A four-state model of the spin population of C2 in the pentadienyl radical, bounded by hand

The pentadienyl radical, C₅H₇, is the planar all-trans zigzag CH₂–CH–CH–CH–CH₂, numbered 1 to 5 in that order. Its chain bonds lie in the yz plane at ±30° to +y, with the even atoms towards +z, and all its angles are 120°. Its bonds, and their symmetric copies, are C1–C2 = 1.37, C2–C3 = 1.42 and C–H = 1.09 Å. Take the Coulomb Hamiltonian Ĥ of 5 π electrons (32 more are frozen) in 5 orbitals: π₁² π₂² π₃¹ of Hartree–Fock (ROHF) in cc-pVDZ, and the 2 virtual π combinations closest to the STO-3G space. A is the spin population of C2, n↑ − n↓ on that atom for the largest S_z, averaged over its C₂v images. Atomic orbitals are the valence STO-3G functions, projected on the active orbitals and Löwdin-orthogonalized.

Keep only the ROHF determinant Φ and the normalized parts π₂ → π₄ of ĤΦ, π₁ → π₅ of AΦ and π₂² → π₄² of ĤΦ. In that order, rounding defines a finite model. With rows separated by semicolons, the energy above Φ's, in 0.01 Eh, is
H = [0, 6, 8, 7; 6, 43, −12, −6; 8, −12, 65, 0; 7, −6, 0, 81],
and A = 0.0003 + 0.01B, with
B = [0, 20, 20, 0; 20, 33, 0, −20; 20, 0, 33, 0; 0, −20, 0, 0].
Enclose ⟨B⟩ in the lowest eigenvector ψ of H, whose eigenvalue is E₀. Bounds are rounded outwards.

The bounds on s² and 2sΔ, and the second proof's energy U, are rounded up before they are used. Widths and the percentage come from the printed numbers.

Without its first row and column, H has Gershgorin discs that start at 43 − 12 − 6 = 25, 65 − 12 = 53 and 81 − 6 = 75. By interlacing, its second eigenvalue is at least β = 25. The discs of B give −40 ≤ B ≤ 73. A trial vector with mean energy U and variance σ² is within an angle of ψ whose sine s obeys s² ≤ σ²/(σ² + (β − U)²). If B has mean b and variance Δ² in it, splitting ψ along and across it gives b − 2sΔ − s²(b + 40) ≤ ⟨B⟩ ≤ b + 2sΔ + s²(73 − b).

Φ itself has U = b = 0, σ² = 6² + 8² + 7² = 149 and Δ² = 20² + 20² = 800. So s² ≤ 149/(149 + 25²) ≈ 0.193, 2sΔ ≤ 24.9, and ⟨B⟩ lies in [−33, 39].

First-order perturbation theory gives (1, −6/43, −8/65, −7/81), and 20 times that rounds to v = (20, −3, −2, −2). Then v·v = 417, Hv = (−48, 27, 66, −4) and Bv = (−100, 341, 334, 60), so U = −1165/417 ≈ −2.79376, σ² = 7405/417 − U² ≈ 9.9527, b = −3811/417 ≈ −9.139 and Δ² = 241437/417 − b² ≈ 495.5. So s² ≤ 9.9527/(9.9527 + 27.794²) ≈ 0.0128, 2sΔ ≤ 5.04, and ⟨B⟩ lies in [−15, −3].

Correcting each entry but the first by its residual over H_ii − U gives (20, −3 − 18.6/45.8, −2 − 60.4/67.8, −2 + 9.6/83.8), and 5 times that rounds to v = (100, −17, −14, −9). Then v·v = 10566, Hv = (−277, 91, 94, 73) and Bv = (−620, 1619, 1538, 340), so U = −31220/10566 ≈ −2.954761, σ² = 99175/10566 − U² ≈ 0.65563, b = −114115/10566 ≈ −10.800 and Δ² = 5486605/10566 − b² ≈ 402.6. So s² ≤ 0.65563/(0.65563 + 27.955²) ≈ 0.000839, 2sΔ ≤ 1.17, and ⟨B⟩ lies in [−12.0, −9.5].

A second proof needs no gap. If H + λB − L is positive, its mean in ψ gives λ⟨B⟩ ≥ L − E₀ ≥ L − U, with U = −2.954 from the last v. Each L is just under the lowest eigenvalue of H + λB, found numerically, at the best of 12 round λ of each sign. For λ = 0.05 and L = −3.558 that matrix is [3.558, 7, 9, 7; 7, 48.208, −12, −7; 9, −12, 70.208, 0; 7, −7, 0, 84.558]. Eliminating from the last row up, exactly but shown rounded, leaves [2.9785, 7.5795, 9; 7.5795, 47.6285, −12; 9, −12, 70.208], then [1.8248, 9.1178; 9.1178, 45.5775], and finally 1.8248 − 9.1178²/45.5775 ≈ 0.0008. All pivots are positive, so ⟨B⟩ ≥ (−3.558 + 2.954)/0.05 = −12.08.

For λ = −0.05 and L = −2.42 that matrix is [2.42, 5, 7, 7; 5, 43.77, −12, −5; 7, −12, 65.77, 0; 7, −5, 0, 83.42]. Eliminating from the last row up, exactly but shown rounded, leaves [1.8326, 5.4196, 7; 5.4196, 43.4703, −12; 7, −12, 65.77], then [1.0876, 6.6967; 6.6967, 41.2809], and finally 1.0876 − 6.6967²/41.2809 ≈ 0.001. All pivots are positive, so ⟨B⟩ ≤ (−2.42 + 2.954)/(−0.05) = −10.68.

The second proof's interval is 1.8 times narrower than the first proof's best. Together they put ⟨B⟩ in [−12, −10.68], and this model's ⟨A⟩ in [−0.1197, −0.1065]. Diagonalization (uncertified) gives E₀ = −2.967, a second eigenvalue of 39.2 against β = 25, and ⟨B⟩ = −11.409, of whose size the width is 12%. With all ²B₁ states of these orbitals, ⟨A⟩ would be −0.133; the bounds cover neither the truncation nor the rounding.